Is the CCSD density matrix that of any state? The pyrrolide ion (C₄H₄N⁻) with C3–H3 and C4–H4 at 1.9 Å, (10e, 10o)

The model geometry is planar C2v, with these bond lengths in Å: C1–C2 1.40; C1–C4, C2–C3 1.38; C3–N, C4–N 1.35; C1–H1, C2–H2 1.09; C3–H3, C4–H4 1.09. Angles: C4–C1–C2 105°, H1–C1–C2 127°, H4–C4–C1 128°. From there C3–H3 and C4–H4 are set to 1.9 Å, the pieces moving rigidly. H is the Coulomb Hamiltonian of 10 electrons in the 10 natural orbitals of a ¹A₁ CASSCF/6-31G solution, with 13 inner orbitals (7 a₁, 1 b₁, 5 b₂) kept full. This finite model is defined by its integrals in double precision, and its lower bounds say nothing about the continuum.

Orbitals (C2v labels; main atomic weights):
1 (a₁): σ(C1–C2); C1/C2 2p 76%, C1/C2 2s 18%
2 (b₁): π(C1–C2); C1/C2 2p 88%
3 (a₂): π(C2–C3, C1–C4); C3/C4 2p 71%, C1/C2 2p 28%
4 (a₁): σ(C3–H3, C4–H4); H3/H4 1s 52%, C3/C4 2p 31%
5 (b₂): σ(C3–H3, C4–H4); H3/H4 1s 58%, C3/C4 2p 34%
6 (a₁): σ*(C3–H3, C4–H4); H3/H4 1s 47%, C3/C4 2p 30%
7 (b₂): σ*(C3–H3, C4–H4); C3/C4 2p 47%, H3/H4 1s 41%
8 (a₂): π*(C–C); C1/C2 2p 71%, C3/C4 2p 28%
9 (b₁): π*(C–N); C3/C4 2p 54%, N 2p 31%
10 (b₂): σ*(C1–C2); C1/C2 2p 59%, C1/C2 2s 37%

The determinant Φ with occupations |2222200000⟩ lies at −207.8341 hartree. E is H's lowest singlet eigenvalue, in millihartree (mEh) from there, and −E will be called the correlation energy. Which positivity conditions do the CCSD moments break, and does that take the CCSD energy below E?

Energy bounds are rounded outwards (lower ones down, upper ones up), and the Hartree–Fock, MP2, CCSD and CCSD(T) energies towards E. The bounds' gaps, and the percentages that follow, come from the printed numbers.

⟨H⟩ is linear in the one- and two-electron density matrices (the moments), so its minimum under conditions that every state obeys is a lower bound, here certified in interval arithmetic. The minimizing moments are called the optimum. With annihilators a, occupations n = a†a and their total N, ⟨B†B⟩ ≥ 0 for any linear combination B of monomials aa (D), a†a† (Q) or a†a (G). For aaa (T1) or a†aa (T2), the three-electron terms cancel in ⟨B†B + BB†⟩ ≥ 0. The moments are spin-invariant, and obey the sum rules ⟨X(N − 10)⟩ = ⟨XS_z⟩ = 0 for X = 1 or a†a.

Full CI (4,936 ¹A₁ functions) gives a state Ψ with the leading weights |2222200000⟩ 0.795, |2221111000⟩ 0.065, |2222020000⟩ 0.020, |2220220000⟩ 0.018, |2222002000⟩ 0.015, |2220202000⟩ 0.013. Ψ proves E ≤ −168.670 and is numerically exact, so a lower bound's gap to that is its own slack. MP2, CCSD (iterated from the CISD amplitudes) and CCSD(T) are floating-point values for the same H, on the restricted Hartree–Fock solution that Φ relaxes to. Its HOMO–LUMO gap is 0.42 hartree. In mEh from Φ, it lies at −0.718, MP2 at −104.998, CCSD at −167.354 and CCSD(T) at −168.412.

The CCSD moments are symmetrized matrix elements between its left (Λ) and right states. They obey the sum rules and give its energy, but since the two states differ, squares need not be positive. Like the optima, they are uncertified. In this selection, n with no arrow counts both spins, and S is an orbital's spin.
rounded mean of | Ψ | CCSD | DQG+T1+T2 | DQG
n₁ | 1.980 | 1.981 | 1.979 | 1.974
n₂ | 1.954 | 1.955 | 1.953 | 1.940
n₃ | 1.939 | 1.941 | 1.936 | 1.905
n₄ | 1.847 | 1.848 | 1.846 | 1.839
n₅ | 1.837 | 1.839 | 1.836 | 1.825
n₆ | 0.170 | 0.168 | 0.172 | 0.197
n₇ | 0.148 | 0.146 | 0.149 | 0.156
n₈ | 0.056 | 0.054 | 0.058 | 0.067
n₉ | 0.050 | 0.050 | 0.053 | 0.072
n₁₀ | 0.018 | 0.018 | 0.019 | 0.024
a†₆↑a†₆↓a₅↓a₅↑ | −0.145 | −0.146 | −0.146 | −0.156
a†₆↑a†₆↓a₄↓a₄↑ | −0.137 | −0.135 | −0.137 | −0.139
a†₇↑a†₇↓a₅↓a₅↑ | −0.127 | −0.125 | −0.127 | −0.137
S₄·S₅ | −0.052 | −0.056 | −0.052 | −0.054
S₆·S₇ | −0.052 | −0.056 | −0.052 | −0.053

An eigenvalue is the least value of a condition's mean square over B with coefficients of norm 1. For the CCSD moments:
condition | eigenvalue | its operator B
D | −0.00043 | 0.92 a₇↓a₇↑ − 0.33 a₉↓a₉↑ + 0.13 a₅↓a₅↑ + 0.12 a₄↓a₄↑ − 0.10 a₈↓a₈↑ + …
Q | −0.00026 | 0.85 a†₄↑a†₄↓ − 0.44 a†₃↑a†₃↓ + 0.14 a†₆↑a†₆↓ + 0.14 a†₅↑a†₅↓ + 0.13 a†₇↑a†₇↓ + …
G | −0.00077 | 0.47 a†₃↑a₉↑ + 0.47 a†₃↓a₉↓ + 0.43 a†₄↑a₇↑ + 0.43 a†₄↓a₇↓ − 0.27 a†₅↑a₆↑ + …
T1 | above −10⁻⁵ | –
T2 | −0.0025 | 0.37 n₇↓a₆↑ + 0.35 n₆↓a₆↑ − 0.24 a†₅↑a₇↑a₄↑ − 0.24 a†₄↓a₇↑a₅↓ − 0.23 a†₄↑a₇↑a₅↑ + …

CCSD violates D, for example on orbitals 4, 5 [σ(C3–H3, C4–H4)] and 7 [σ*(C3–H3, C4–H4)]. Take B₁ = a₄↓a₄↑, B₂ = a₅↓a₅↑ and B₃ = a₇↓a₇↑.
rounded mean of | Ψ | CCSD
B₁†B₁ = n₄↑n₄↓ | 0.88524 | 0.88323
B₂†B₂ = n₅↑n₅↓ | 0.88145 | 0.87955
B₃†B₃ = n₇↑n₇↓ | 0.03585 | 0.03259
B₁†B₂ = a†₄↑a†₄↓a₅↓a₅↑ | 0.03511 | 0.03796
B₁†B₃ = a†₄↑a†₄↓a₇↓a₇↑ | −0.11821 | −0.12063
B₂†B₃ = a†₅↑a†₅↓a₇↓a₇↑ | −0.12706 | −0.12521
For B = 2B₁ + 2B₂ + 15B₃, the last column gives ⟨B†B⟩ = 4×0.88323 + 4×0.87955 + 225×0.03259 + 8×0.03796 − 60×0.12063 − 60×0.12521 = −0.06285, against 0.69769 in Ψ.

CCSD violates Q, for example on orbitals 4 [σ(C3–H3, C4–H4)] and 6, 7 [σ*(C3–H3, C4–H4)]. Take B₁ = a†₇↑a†₇↓, B₂ = a†₆↑a†₆↓ and B₃ = a†₄↑a†₄↓.
rounded mean of | Ψ | CCSD
B₁†B₁ = (1−n₇↑)(1−n₇↓) = 1 − n₇↑ − n₇↓ + n₇↑n₇↓ | 0.88800 | 0.88613
B₂†B₂ = (1−n₆↑)(1−n₆↓) = 1 − n₆↑ − n₆↓ + n₆↑n₆↓ | 0.87706 | 0.87541
B₃†B₃ = (1−n₄↑)(1−n₄↓) = 1 − n₄↑ − n₄↓ + n₄↑n₄↓ | 0.03867 | 0.03558
B₁†B₂ = a₇↓a₇↑a†₆↑a†₆↓ = a†₆↑a†₆↓a₇↓a₇↑ | 0.03480 | 0.03772
B₁†B₃ = a₇↓a₇↑a†₄↑a†₄↓ = a†₄↑a†₄↓a₇↓a₇↑ | −0.11821 | −0.12063
B₂†B₃ = a₆↓a₆↑a†₄↑a†₄↓ = a†₄↑a†₄↓a₆↓a₆↑ | −0.13671 | −0.13501
For B = 5B₁ + 6B₂ + 39B₃, the last column gives ⟨B†B⟩ = 25×0.88613 + 36×0.87541 + 1521×0.03558 + 60×0.03772 − 390×0.12063 − 468×0.13501 = −0.18199, against 4.59705 in Ψ.

CCSD violates G, for example on orbitals 2 [π(C1–C2)], 3 [π(C2–C3, C1–C4)], 5 [σ(C3–H3, C4–H4)], 6, 7 [σ*(C3–H3, C4–H4)] and 9 [π*(C–N)]. Take B₁ = a†₇↓a₂↓, B₂ = a†₆↓a₃↓ and B₃ = a†₅↑a₉↑.
rounded mean of | Ψ | CCSD
B₁†B₁ = n₂↓(1−n₇↓) = n₂↓ − n₂↓n₇↓ | 0.904987 | 0.904216
B₂†B₂ = n₃↓(1−n₆↓) = n₃↓ − n₃↓n₆↓ | 0.888344 | 0.887714
B₃†B₃ = (1−n₅↑)n₉↑ = n₉↑ − n₅↑n₉↑ | 0.002869 | 0.000886
B₁†B₂ = a†₂↓a₇↓a†₆↓a₃↓ = −a†₂↓a†₆↓a₇↓a₃↓ | −0.000173 | −0.000235
B₁†B₃ = a†₂↓a₇↓a†₅↑a₉↑ = a†₂↓a†₅↑a₉↑a₇↓ | 0.004935 | 0.004393
B₂†B₃ = a†₃↓a₆↓a†₅↑a₉↑ = a†₃↓a†₅↑a₉↑a₆↓ | −0.027597 | −0.028090
For B = B₁ − 4B₂ − 125B₃, the last column gives ⟨B†B⟩ = 0.904216 + 16×0.887714 + 15625×0.000886 + 8×0.000235 − 250×0.004393 − 1000×0.028090 = −0.234980, against 31.117250 in Ψ.

The lower bounds L are:
conditions | L | gap over −E | seconds
DQ | −2180.529 | 1193% | 0.2
DQG | −193.984 | 15% | 0.3
DQG+T1 | −178.764 | 6.0% | 1
DQG+T1+T2 | −169.825 | 0.68% | 9.2
Each comes with an identity ⟨H⟩ − L = a sum of squares, which holds for any moments that obey the sum rules. Split by condition, the certificates found give, in mEh:
certificate | moments | D | Q | G | T1 | T2 | rounding | ⟨H⟩ − L
DQ | Ψ | 992.715 | 1019.143 | – | – | – | 0.001 | 2011.859
DQ | CCSD | 993.606 | 1019.569 | – | – | – | 0.000 | 2013.175
DQG | Ψ | 4.056 | 2.644 | 18.614 | – | – | 0.000 | 25.314
DQG | CCSD | 4.079 | 2.709 | 19.843 | – | – | −0.001 | 26.630
DQG+T1 | Ψ | 0.461 | 0.130 | 3.693 | 5.809 | – | 0.001 | 10.094
DQG+T1 | CCSD | 0.347 | 0.128 | 4.944 | 5.991 | – | 0.000 | 11.410
DQG+T1+T2 | Ψ | 0.015 | 0.035 | 0.340 | 0.022 | 0.742 | 0.001 | 1.155
DQG+T1+T2 | CCSD | 0.012 | 0.027 | 0.775 | 0.039 | 1.619 | −0.001 | 2.471

CCSD is at least 1.316 mEh above E (about 0.78% of −E), although no state has its moments. CCSD(T) is at least 0.258 mEh above E (about 0.15% of −E). MP2 is at least 63.672 mEh above E (about 38% of −E).